Moment hierarchy for the spin-1/2 Heisenberg model on a partly diamond-decorated Shastry–Sutherland lattice, J = (1, 0.5, 0.5)

Spins 1/2 sit on the infinite Shastry–Sutherland lattice with each bond of one kind replaced by a bonded pair of sites, each joined to both its ends. Its 2D cell has eight sites (A1 to A4, B1 to B4), and A2(0,1) is A2 shifted by (0,1) cells. Each cell's 18 bonds form three symmetry classes:
class 1, J₁ = 1: A1–A2, A1–A2(0,1), A1–A3, A1–A3(−1,0), A2–A4, A2–A4(−1,0), A3–A4, A3–A4(0,1) (original bonds, making a connected net)
class 2, J₂ = 0.5: A1–B3, A1–B4, A2–B1, A2–B2, A3–B1, A3–B2, A4–B3(1,−1), A4–B4(1,−1) (making squares)
class 3, J₃ = 0.5: B1–B2, B3–B4 (making dimers)
H = Σ J Sᵢ·Sⱼ counts each bond once, with ħ = 1. Bound the ground-state energy per site, e.

Bounds and proved ranges are rounded outwards (lower ends down, upper ends up). Gaps and percentages come from the printed numbers.

Let c₁, c₂, c₃ be the means of ⟨S·S⟩ over each class. Then e = c₁ + 0.5 c₂ + 0.125 c₃. Adding angular momenta shows 4c₁ ≥ −3/2 on a four-arm star (A1, A2, A3, A2(0,1), A3(−1,0)), 4c₁ + 2c₂ ≥ −2 on a six-arm star (A1, A2, A3, B3, B4, A2(0,1), A3(−1,0)) and 2c₂ + c₃ ≥ −3/4 on a triangle (A3, B1, B2). Multiplying by 0.125, 0.125 and 0.125 and summing gives e ≥ −0.5313.

Any state bounds e from above. These repeat a unit along the given cell vectors, perhaps with commuting or disjoint gates on top, so that interval arithmetic can evaluate them on the infinite lattice.
optimized unit | repeated by | e ≤
eight unentangled spins | (1,0) (0,1) | −0.3437
eight spins with 18 commuting gates exp(−iθSᶻSᶻ), one a bond, in local axes | (1,0) (0,1) | −0.4210
one 16-site cluster | (1,1) (1,−1) | −0.4013
one 16-site cluster joined by two 4-site gates | (1,1) (1,−1) | −0.4239

The matrix ⟨P†Q⟩ over any list of operators is positive semidefinite in every state. A ground state averaged over symmetries keeps its energy, so entries can be equated under translations and 16 point operations, and many vanish or coincide by spin symmetries and time reversal. Optimizing over the remaining entries, or moments, is a semidefinite program, whose dual certificate is verified in interval arithmetic. Lists are centred on A1 and B1, with 1 included, and reach is the sum of an operator's sites' distances from the centre, in bonds. For example, with A1, A2, B3 as sites 0 to 2, the matrix's real part, summed over components, includes
P \ Q | S₀ | S₁ | S₂ | iS₀×S₁ | iS₀×S₂
S₀ | 3/4 | c₁ | c₂ | −c₁ | −c₂
S₁ | c₁ | 3/4 | ⟨S₁·S₂⟩ | c₁ | 0
S₂ | c₂ | ⟨S₁·S₂⟩ | 3/4 | 0 | c₂
iS₀×S₁ | −c₁ | c₁ | 0 | 3/8 − (1/2)c₁ | (1/2)⟨S₁·S₂⟩
iS₀×S₂ | −c₂ | 0 | c₂ | (1/2)⟨S₁·S₂⟩ | 3/8 − (1/2)c₂

rung | operators added (how many at each centre) | moments | e ≥ | relative gap to −0.4239 | uncertified c₁, c₂, c₃ | seconds
1 | Sᵢ to reach 1 (7+4) | 9 | −1.0313 | 143% | −0.75, −0.75, 0.75 | <0.1
2 | Sᵢ to reach 3 (43+28) | 66 | −1.0313 | 143% | −0.75, −0.75, 0.75 | <0.1
3 | Sᵢ·Sⱼ on bonds to reach 3 (29+13) | 127 | −0.6545 | 54% | −0.49, −0.30, −0.15 | <0.1
4 | Sᵢ×Sⱼ on bonds to reach 5 (70+41) | 475 | −0.4722 | 11% | −0.34, −0.18, −0.36 | 0.3
5 | rank-2 SᵢSⱼ on bonds to reach 3 (29+13) | 475 | −0.4701 | 11% | −0.34, −0.21, −0.23 | 0.4
6 | products of spins two steps apart to reach 3 (84+39) | 1255 | −0.4540 | 7.1% | −0.33, −0.22, −0.14 | 1
7 | three-spin products to reach 2 (60+12) | 1397 | −0.4491 | 5.9% | −0.33, −0.19, −0.18 | 2
8 | Sᵢ to reach 5 (111+88); Sᵢ·Sⱼ on bonds to reach 6 (75+45); Sᵢ×Sⱼ on bonds to reach 6 (75+45); rank-2 SᵢSⱼ on bonds to reach 6 (75+45); three-spin products to reach 4 (192+88) | 4289 | −0.4455 | 5.1% | −0.33, −0.19, −0.18 | 39
Rank 2 is the symmetric traceless part of the tensor product, and pairs two steps apart get all three products. Three-spin products live on connected triples, as Sᵢ(Sⱼ·Sₖ) and Sᵢ·(Sⱼ×Sₖ). The levels of a four-arm star require 4c₁ ≥ −1.5, but rungs 1, 2 and 3 have −3.00, −3.00 and −1.96. Rung 4 has −1.36.

Starting from rung 7's −0.4491, each group of operators is either dropped or extended by one shell, and the extensions' gains were used to choose rung 8:
operators | e ≥ if dropped | next reach (how many) | moments | e ≥ if extended
Sᵢ | −0.4575 | 4 (73+54) | 1887 | −0.4484
Sᵢ·Sⱼ on bonds | −0.4492 | 4 (32+13) | 1428 | −0.4491
Sᵢ×Sⱼ on bonds | −0.4572 | 6 (75+45) | 1460 | −0.4491
rank-2 SᵢSⱼ on bonds | −0.4491 | 4 (32+13) | 1428 | −0.4491
products of spins two steps apart | −0.4529 | 4 (306+150) | 3160 | −0.4478
three-spin products | −0.4540 | 3 (148+48) | 1669 | −0.4474
Dropping Sᵢ costs most, 0.0084 or 33% of that rung's gap. Of the extensions that were run, that of three-spin products gains most, 0.0017 or 6.7% of that rung's gap. Adding Sᵢ·Sⱼ on bonds gained 0.3768 at first, but only 0.0001 of that is lost by dropping them now.

Rung 8 raises the −0.5313 worked out above to −0.4455, with a separate certificate that isn't printed. So −0.4455 ≤ e ≤ −0.4239, which is 0.0802 to 0.1018 below the unentangled state's −0.3437. Diagonalizing 16 sites with periods (1,1) (1,−1) gives an uncertified −0.4688, which the lower bound rules out for the infinite lattice. Minimizing and maximizing a mean under rung 7 and e ≤ −0.4239 bounds it too.
symmetry-averaged mean | rung 8, uncertified | best trial state | proved range
c₁ | −0.328 | −0.307 | −0.351 to −0.255
c₂ | −0.191 | −0.296 | −0.400 to 0.020
c₃ | −0.176 | 0.250 | no restriction
S·S on A1–B1 (2 steps) | 0.138 | not run | ≥ −0.032
S·S on A1–A4(−1,1) (2 steps) | 0.219 | not run | ≥ 0.085
S·S on A1–B3(1,0) (3 steps) | −0.134 | not run | −0.305 to 0.044
S·S on A1–A2(−1,0) (3 steps) | −0.189 | not run | not run
S·S on A1–B1(−1,1) (4 steps) | 0.130 | not run | not run

At other values of J₃, rung 7 and a state with commuting gates, its repeating unit and angles chosen afresh for each row, give these bounds, beside the rung's uncertified means:
J₃ | e ≥ | e ≤ | relative gap | c₁ | c₂ | c₃ | S·S on A1–B1
−0.1 | −0.4818 | −0.4585 | 5.1% | −0.31 | −0.32 | 0.25 | 0.23
0.1 | −0.4693 | −0.4460 | 5.2% | −0.31 | −0.32 | 0.25 | 0.23
0.3 | −0.4568 | −0.4335 | 5.4% | −0.31 | −0.32 | 0.25 | 0.23
0.7 | −0.4821 | −0.4509 | 6.9% | −0.35 | 0.00 | −0.75 | 0.00
0.9 | −0.5196 | −0.4884 | 6.4% | −0.35 | 0.00 | −0.75 | 0.00
1.3 | −0.5946 | −0.5634 | 5.5% | −0.35 | 0.00 | −0.75 | 0.00